Bound states of a waveguide junction with three leads

· · · ↑ ·
· · A B ·
· C D · ·
· · E · ·
F G H I J
· · ↓ · ↓

A to J are unit squares. Each arrow continues its row or column to infinity. With hard walls, bound the eigenvalues λₙ of −∇² below the continuum.

Bounds are rounded outwards (lower ones down, upper ones up). Gaps and binding energies come from the printed numbers.

The leads are 1 wide, so the continuum's edge is π² = 9.869604. Hersch's method gives each shared border its own number p, and adds p∫ψ² over that border to the energy on one side and −p∫ψ² on the other, which changes nothing in total. Each piece then separates into intervals with these Robin coefficients at their ends (∞ at walls), and λ₁ is at least the lowest piece's level. The table gives each interval's two coefficients and its ground state, with rounded constants and coordinates measured within the piece, and adds up the exact levels, each rounded down.

piece | x ends: ground state | y ends: ground state | level ≥
A | (∞, 0.8): sin(1.96x) | (−0.2, ∞): sin(1.43(1−y)) | 3.83 + 2.05 = 5.88
B | (−0.8, ∞): sin(0.759(1−x)) | (∞, 2): sin(2.29y) | 0.57 + 5.23 = 5.80
C | (∞, −2): sinh(1.92x) | (∞, ∞): sin(πy) | −3.67 + 9.86 = 6.19
D | (2, ∞): sin(2.29(1−x)) | (0.4, 0.2): cos(0.750y − 0.49) | 5.23 + 0.56 = 5.79
E | (∞, ∞): sin(πx) | (−1.9, −0.4): cosh(2.01(1−y) − 0.20) | 9.86 − 4.03 = 5.83
F | (∞, −2): sinh(1.92x) | (∞, ∞): sin(πy) | −3.67 + 9.86 = 6.19
G | (2, −2): exp(2x) | (∞, ∞): sin(πy) | −4.00 + 9.86 = 5.86
H | (2, 1.9): cos(1.70x − 0.86) | (2, 1.9): cos(1.70y − 0.86) | 2.90 + 2.90 = 5.80
I | (−1.9, 0.8): cosh(1.93(1−x) + 0.44) | (∞, ∞): sin(πy) | −3.74 + 9.86 = 6.12
J | (−0.8, ∞): sin(0.759(1−x)) | (2, ∞): sin(2.29(1−y)) | 0.57 + 5.23 = 5.80

The leads at B, H and J, with p = −2, have π² − 2² ≥ 5.86. So λ₁ ≥ 5.79.

Cutting off a lead 1.5 widths down with a Robin wall of coefficient κ leaves a tail that costs at least its threshold minus κ². So λₙ is at least the smaller of that and the cut region's n-th level, which finite elements bound by Lehmann–Goerisch. The same functions, with tails that decay at the rate κ, give upper bounds. Binding is the edge minus the upper bound.

n | κ | lower | upper | binding/edge | gap/binding
1 | 1.838 | 6.48920 | 6.48954 | 34.2% | 0.010%
2 | 1.5 | 7.61875 | 7.61898 | 22.8% | 0.010%
3 | 0.7676 | 9.27992 | 9.28010 | 5.97% | 0.031%
4 | 0.7302 | 9.33590 | 9.33610 | 5.41% | 0.037%

Neumann cuts at the arrows' tails leave level 5 at or above 11.51, so exactly four levels lie below the edge. The maps give the trial probabilities in percent (uncertified), with the sign of ψ, or ± where both signs matter.

n = 1, with 8% in the leads:
 ·  · <1 <1  ·
 · <1  1  ·  ·
 ·  ·  9  ·  ·
<1  8 65  8  1

n = 2, with 2% in the leads:
  ·   · +25 +11   ·
  ·  +8 +47   ·   ·
  ·   ·  +5   ·   ·
 <1  <1  −2  <1  <1

n = 3, with 31% in the leads:
  ·   ·  +3 +12   ·
  ·  −1  −5   ·   ·
  ·   ·  −2   ·   ·
 <1  <1  ±1 +12 +33

n = 4, with 30% in the leads:
  ·   ·  +6 +24   ·
  ·  −4 −12   ·   ·
  ·   ·  −3   ·   ·
 <1  +1  +1  −4 −15